A strict-correlation bound on the ground state of three electrons hopping on 12 sites of a honeycomb lattice

A finite lattice model has three spin-polarized electrons, at most one per site. Along two unit vectors at 60°, the sites are A (1,0), B (2,0), C (4,0), D (0,1), E (2,1), F (3,1), G (0,2), H (1,2), J (3,2), K (1,3), L (2,3), M (2,4):

   A B   C
  D   E F
   G H   J
      K L
         M

The Coulomb pair energy 120/r is rounded to w = 120, 69, 60, 45, 40, 35, 33, 30, 28, 26 at squared distances r² = 1, 3, 4, 7, 9, 12, 13, 16, 19, 21. A trap 6r² around E gives the rounded site energies v = A 18, B 6, C 18, D 24, E 0, F 6, G 18, H 6, J 18, K 18, L 24, M 54. With n_i counting the particles on site i, the Hamiltonian is Ĥ = T + Σ v_i n_i + W, where W is the total repulsion and T hops with amplitude −t = −30 along the bonds AB, AD, BE, CF, DG, EF, EH, FJ, GH, HK, JL, KL, LM. E₀ is its lowest eigenvalue.

Bounds are rounded outwards (lower ones down, upper ones up). Gaps come from the printed numbers.

The pair energies are
    B  C   D   E   F   G   H   J   K   L   M
A 120 40 120  69  45  69  60  35  40  33  26
B     60  69 120  69  60  69  45  45  40  30
C         33  69 120  35  45  69  40  45  35
D             60  40 120  69  33  45  35  28
E                120  69 120  69  69  60  40
F                     45  69 120  60  69  45
G                        120  40  69  45  35
H                             60 120  69  45
J                                 69 120  69
K                                    120  69
L                                        120

Upper bounds. Without hopping, the best configuration (list of occupied sites) is ACK, with repulsion 40 + 40 + 40 = 120 and site energy 54, so E₀ ≤ 174. A trial vector from diagonalizing 220 states gives E₀ ≤ 41.30, with ⟨n⟩ = A 0.36, B 0.16, C 0.33, D 0.35, E 0.15, F 0.43, G 0.16, H 0.11, J 0.13, K 0.30, L 0.40, M 0.13 (rounding makes them total 3.01). Gaps are relative to the 132.70 that hopping gains.

Lower bounds. For any potential u, Ĥ = (T + Σ (v_i + u_i) n_i) + (W − Σ u_i n_i). The first part describes free fermions, and is at least the sum of its lowest filled levels, which are rounded down here. The second is classical, and is at least its minimum over the 220 configurations.
1. Take u = 0. The filled levels sum to −62.39 − 35.35 − 30.76 = −128.50. The classical minimum is 96, at CDM. So E₀ ≥ −32.50 (gap 56%).
2. Take u = −v, which leaves bare hopping. The filled levels sum to −71.40 − 53.04 − 45.03 = −169.47. The classical minimum is 120 + 54 = 174, at ACK. So E₀ ≥ 4.53 (gap 28%).
3. Take the mean field of the trial occupations, Σ_{j≠i} w_ij ⟨n_j⟩, rounded and shifted: u = (6, 42, 3, 5, 74, 32, 30, 67, 58, 28, 17, 0). The filled levels sum to −22.99 − 14.05 − 3.09 = −40.13. The classical minimum is 174 − 167 = 7, at BHJ. So E₀ ≥ −33.13 (gap 56%).
4. Maximize over u, which is Kohn–Sham theory with the strictly correlated functional, and round: u = (20, 42, 24, 18, 66, 53, 30, 59, 31, 30, 29, 0). The filled levels sum to −17.51 − 5.90 + 7.72 = −15.69. The classical minimum is 145 − 103 = 42, at ACH (tied with 10 others). So E₀ ≥ 26.31 (gap 11%).

Before u is rounded, mixtures of the free ground states and of the classical minima share one density, A 0.32, B 0.22, C 0.22, D 0.31, E 0.19, F 0.37, G 0.23, H 0.16, J 0.22, K 0.29, L 0.35, M 0.10 (uncertified; rounding makes them total 2.98). The determinant of the filled levels is itself a trial state, with energy at most 49.2. The gap of 14.99 has two sources: the trial vector lies 4.48 above step 4's sum of levels and 10.51 above its classical minimum. Eight of the vector's likeliest configurations are
configuration | repulsion W | Σu | W − Σu above its minimum | probability
DFL | 40 + 35 + 69 = 144 | 100 | 2 | 0.060
AFL | 45 + 33 + 69 = 147 | 102 | 3 | 0.058
AFK | 45 + 40 + 60 = 145 | 103 | 0 | 0.055
CDL | 33 + 45 + 35 = 113 | 71 | 0 | 0.045
ACL | 40 + 33 + 45 = 118 | 73 | 3 | 0.045
DFK | 40 + 45 + 60 = 145 | 101 | 2 | 0.045
ACK | 40 + 40 + 40 = 120 | 74 | 4 | 0.038
CDK | 33 + 40 + 45 = 118 | 72 | 4 | 0.032

Changing the hopping, with u optimized anew and each gap relative to that hopping's gain:
t | E₀ ≥, with u = 0 | E₀ ≥, best u | E₀ ≤ | gap
2 | 105.2 | 170.37 | 171.40 | 40%
8 | 82.5 | 144.42 | 150.60 | 26%
20 | 21.8 | 81.26 | 93.61 | 15%
30 | −32.5 | 26.31 | 41.30 | 11%
80 | −311.8 | −253.42 | −233.16 | 5.0%
200 | −988.3 | −929.42 | −906.51 | 2.1%